The mixture A₄B₃ in a three-dimensional trap, with Coulomb forces

Four bosons A of mass 3 and three bosons B of mass 1 move in ℝ³, each with p²/2m + ½mx² (ħ = ω = 1). A pair at distance r has V = 0.1/r for AA, V = 0.1/r for AB and V = 0.1/r for BB. E is the ground-state energy.

Bounds, including those on the pairs' levels, are rounded outwards (lower ones down, upper ones up). The gap and its percentage come from the printed numbers.

The total mass is 12 + 3 = 15. Post's identity makes H − 3/2 a sum of pair terms ½wp² + ½kr² + V, with k = mm′/15 and w = (m + m′)²/(15mm′). Bazley's projection certifies their levels.
pair | number | k | w | √(wk) | first order | level ≥
AA | 6 | 3/5 | 4/15 | 0.4000 | 0.6000 + 0.1382 | 0.7326
AB | 12 | 1/5 | 16/45 | 0.26667 | 0.4000 + 0.0977 | 0.4936
BB | 3 | 1/15 | 4/15 | 0.1333 | 0.2000 + 0.0798 | 0.2745
So E ≥ 1.5 + 6 × 0.7326 + 12 × 0.4936 + 3 × 0.2745 = 12.6423.

The internal kinetic energy of A₄ and B₃ can be reshared, since any normalized mix of pᵢ − P/N, pⱼ − P′/N′ and two species' relative momentum is conjugate to r, with P and P′ their total momenta. A share s from N bosons of total mass M gives like pairs w = 4s/M, and n unlike pairs √w = Σ√(s(N − 1)²/Mn) + √((M + M′)²/15MM′n). A gives 0.8 (was 4/5) to AA and 0.2 (was 1/5) to AB; B gives 0.82 (was 4/5) to AB and 0.18 (was 1/5) to BB (0.53 s to optimize).
pair | w, rounded down | √(wk) | first order | level ≥
AA | 0.8 × 1/3 ≥ 0.26666 | 0.4000 | 0.6000 + 0.1382 | 0.7326
AB | [√(0.2 × 1/16) + √(0.82 × 1/9) + √(5/144)]² ≥ 0.35998 | 0.2683 | 0.4025 + 0.0974 | 0.4958
BB | 0.18 × 4/3 ≥ 0.24000 | 0.12649 | 0.1897 + 0.0819 | 0.2658
Now E ≥ 1.5 + 6 × 0.7326 + 12 × 0.4958 + 3 × 0.2658 = 12.6426.

From above take exp(−½Σar²), with a = 0.54 for AA, 0.18 for AB and 0.055 for BB. A pair has ⟨r²⟩ = (3/2)R and ⟨1/r⟩ = 2/√(πR), where R is its resistance in a network of conductances a. Modes within A have stiffness 4 × 0.54 + 3 × 0.18 = 2.7 and within B have stiffness 4 × 0.18 + 3 × 0.055 = 0.885. Energies are rounded up.
pair | R | (3/4)a(1/m + 1/m′) | (3/4)kR | ⟨V⟩ | all such pairs
AA | 2/2.7 ≈ 0.74074 | 0.27000 | 0.33334 | 0.13111 | 4.40670
AB | (3/4)/2.7 + (2/3)/0.885 + 1/2.160 ≈ 1.49404 | 0.18000 | 0.22411 | 0.09232 | 5.95716
BB | 2/0.885 ≈ 2.2599 | 0.08250 | 0.11300 | 0.07507 | 0.81171
With the centre of mass, E ≤ 12.6756.

So 12.6426 ≤ E ≤ 12.6756. The gap 0.0330 is 1.6% of the trial state's Σ|⟨V⟩| = 2.12, and resharing gained little. Gaussians of the unrounded widths overshoot the reshared levels by totals of 0.0110 for AA, 0.0161 for AB and 0.0058 for BB, leaving 0.0001 for the trial state's extra kinetic energy and rounding.

Scaling every V gives:
V for AB | A's share to AB | Post | reshared | upper
0.02/r | 0.2 | 10.943 | 10.943 | 10.947
0.4/r | 0.2 | 18.169 | 18.171 | 18.566